TM gap above band 2 of a hexagonal photonic crystal of round rods, with plane group p31m

Light in the plane of an infinite crystal obeys −∇²E = (2πν)² εE, for the field perpendicular to the plane, where ν is 1 over the vacuum wavelength. The cell is spanned by two unit vectors 120° apart. With centres in fractional coordinates, ε = 16 in discs of radius 0.04 centred at (0, 2/3), (1/3, 1/3) and (2/3, 0); ε = 16 in discs of radius 0.09 centred at (1/3, 2/3) and (2/3, 1/3); and ε = 1 elsewhere. Bound max ν₂(k) and min ν₃(k) over the Brillouin zone.

Bounds, including that on |k|, are rounded outwards (lower ones down, upper ones up). So are the percentages that bound gap/midgap, which come from the printed bounds on ν.

Wave vectors are listed in the reciprocal basis, so exp(2πi G·r) is periodic for integers G = (h, j), and |G|² = (4/3)[h² + hj + j²]. The discs fill f = 3×π×0.04²/(√3/2) ≈ 0.01741 and 2×π×0.09²/(√3/2) ≈ 0.05877 of the cell. So ε has mean 2.143 and Fourier coefficients 15 × Σ f F S, where F = 2J₁(x)/x at x = 2π|G| × radius, and S is the mean of exp(−2πi G·r) over the centres. These are the first few, with each entry calculated from unrounded values:

G | G² | x | F | S | coefficient
(1, 0) | 4/3 | 0.29, 0.65 | 0.990, 0.948 | 0, −0.5 | −0.418
(1, 1) | 4 | 0.50, 1.13 | 0.969, 0.848 | −0.5 + 0.866i, 1 | 0.621 + 0.219i
(2, 0) | 16/3 | 0.58, 1.31 | 0.958, 0.801 | 0, −0.5 | −0.353
(2, 1) | 28/3 | 0.77, 1.73 | 0.928, 0.671 | 0, −0.5 | −0.296
(3, 0) | 12 | 0.87, 1.96 | 0.908, 0.591 | 1, 1 | 0.758
(2, 2) | 16 | 1.01, 2.26 | 0.879, 0.483 | −0.5 − 0.866i, 1 | 0.311 − 0.199i
(3, 1) | 52/3 | 1.05, 2.35 | 0.869, 0.450 | 0, −0.5 | −0.198

Write [g] for a function's matrix in the kept plane waves. Ritz's method, with [ε], gives upper bounds. By Cauchy–Schwarz, multiplication by a positive g is at least the operator that is [1/g]⁻¹ on those waves and 0 on the rest. Apply that to g = c − ε, with a constant c > 16. The omitted waves then decouple and see ε = c. So replacing [ε] by c − [1/g]⁻¹ gives lower bounds, so long as each omitted wave has |k + G|² ≥ cν².

For example, at k = (1/2, 0) keep the two waves with |k + G|² = 1/3, the next having 1. The better standing wave puts 0.0762 + 0.0278 of its square in the discs, so ν₁² ≤ (1/3)/(0.1040×16 + 0.8960×1), or ν₁ ≤ 0.361. For ν = 0.225, c ≈ 19.75, and the replacement's larger eigenvalue is c − 1/(0.1040×0.26667 + 0.8960×0.053333) ≈ 6.508, at most |k|²/ν² ≈ 6.584. So ν₁ ≥ 0.225 there.

Symmetry and time reversal leave 1/12 of the zone, a triangle with corners Γ = (0, 0), M = (1/2, 0) and K = (1/3, 1/3). There |k| ≤ 0.667, so c = (least omitted |G| − 0.667)²/0.73², rounded down, serves up to ν = 0.73. Where a coarse search puts the edges:

waves | next G² | c | ν₂ at Γ | ν₃ at K | time
13 | 16/3 | 5.06 | ≤ 0.540, no lower bound | ≤ 0.575, no lower bound | 5 ms
43 | 52/3 | 22.9 | [0.434, 0.490] | [0.478, 0.568] | 16 ms
121 | 48 | 73.5 | [0.4760, 0.4815] | [0.551, 0.563] | 77 ms
349 | 388/3 | 215 | [0.4800, 0.4811] | [0.5585, 0.5600] | 1.1 s

With 349 waves, the symmetry points and corners have:

k | vacuum ν² | ν₂ | ν₃
Γ | 0, 4/3 (×6) | [0.480, 0.482] | [0.683, 0.685]
M | 1/3 (×2), 1 (×2) | [0.385, 0.387] | [0.600, 0.603]
K | 4/9 (×3) | [0.377, 0.379] | [0.558, 0.560]

The quadratic form is convex in k. So on a triangle, the top Ritz value in the centre's two lowest states is greatest at a corner, and bounds ν₂ from above. Five triangles give ν₂ ≤ 0.4854:

corners | its ν there
Γ, (1/8, 0), (1/12, 1/12) | 0.4854, 0.4767, 0.4758
(1/12, 1/12), (1/4, 0), (1/6, 1/6) | 0.4777, 0.4618, 0.4546
(1/8, 0), (1/4, 0), (1/12, 1/12) | 0.4767, 0.4622, 0.4759
(1/6, 1/6), M, K | 0.4711, 0.4022, 0.4084
(1/4, 0), M, (1/6, 1/6) | 0.4634, 0.4017, 0.4638

For ν₃, take the lower-bound form, replace it by its tangent in k at the centre, and add a large penalty, of rank two, on its own two lowest states there. The least eigenvalue is then at most ν₃², and concave in k, so it's least at a corner. Five triangles give ν₃ ≥ 0.5276:

corners | its ν there
Γ, M, (1/6, 1/6) | 0.6563, 0.5276, 0.6227
(1/6, 1/6), (1/3, 1/12), (1/4, 1/4) | 0.6233, 0.6010, 0.5755
(1/4, 1/4), (1/3, 1/12), K | 0.5788, 0.5941, 0.5349
(1/3, 1/12), (5/12, 1/6), K | 0.5928, 0.5765, 0.5334
(1/3, 1/12), M, (5/12, 1/6) | 0.6000, 0.5955, 0.5736

Now bisect the worst cell repeatedly, each half keeping its parent's bound if that is better.

triangles | max ν₂ ≤ | min ν₃ ≥ | gap/midgap ≥ | time
1 + 1 | 0.5525 | 0.4839 | not proved | 0.6 s
5 + 5 | 0.4854 | 0.5276 | 8.3% | 2.9 s
20 + 20 | 0.4811 | 0.5583 | 14.8% | 14 s
20 + 80 | 0.4811 | 0.5585 | 14.8% | 38 s

So 0.4811 < ν < 0.5585 has no TM mode. Conversely ν₂ ≥ 0.4800 at Γ and ν₃ ≤ 0.5600 at K, which encloses both edges and limits the ratio to 15.4%. Before rounding, the cutoff's uncertainty in those two levels makes up nearly all of the enclosures' combined width. Those two Ritz states hold 92% and 38% of their electric energy where ε = 16.

TE modes fill this gap: band 1 runs from 0 at Γ to above 0.584 at K.

With 151 waves and other sizes:

radius | max ν₂ | min ν₃
0.025, 0.075 | [0.530, 0.539] | [0.612, 0.623]
0.035, 0.085 | [0.490, 0.499] | [0.571, 0.584]
0.045, 0.095 | [0.458, 0.466] | [0.527, 0.539]
0.055, 0.105 | [0.432, 0.439] | [0.483, 0.493]

Raising ε anywhere lowers every frequency, so 0.499 < ν < 0.527 stays free of TM modes even if each radius errs independently by up to 0.005.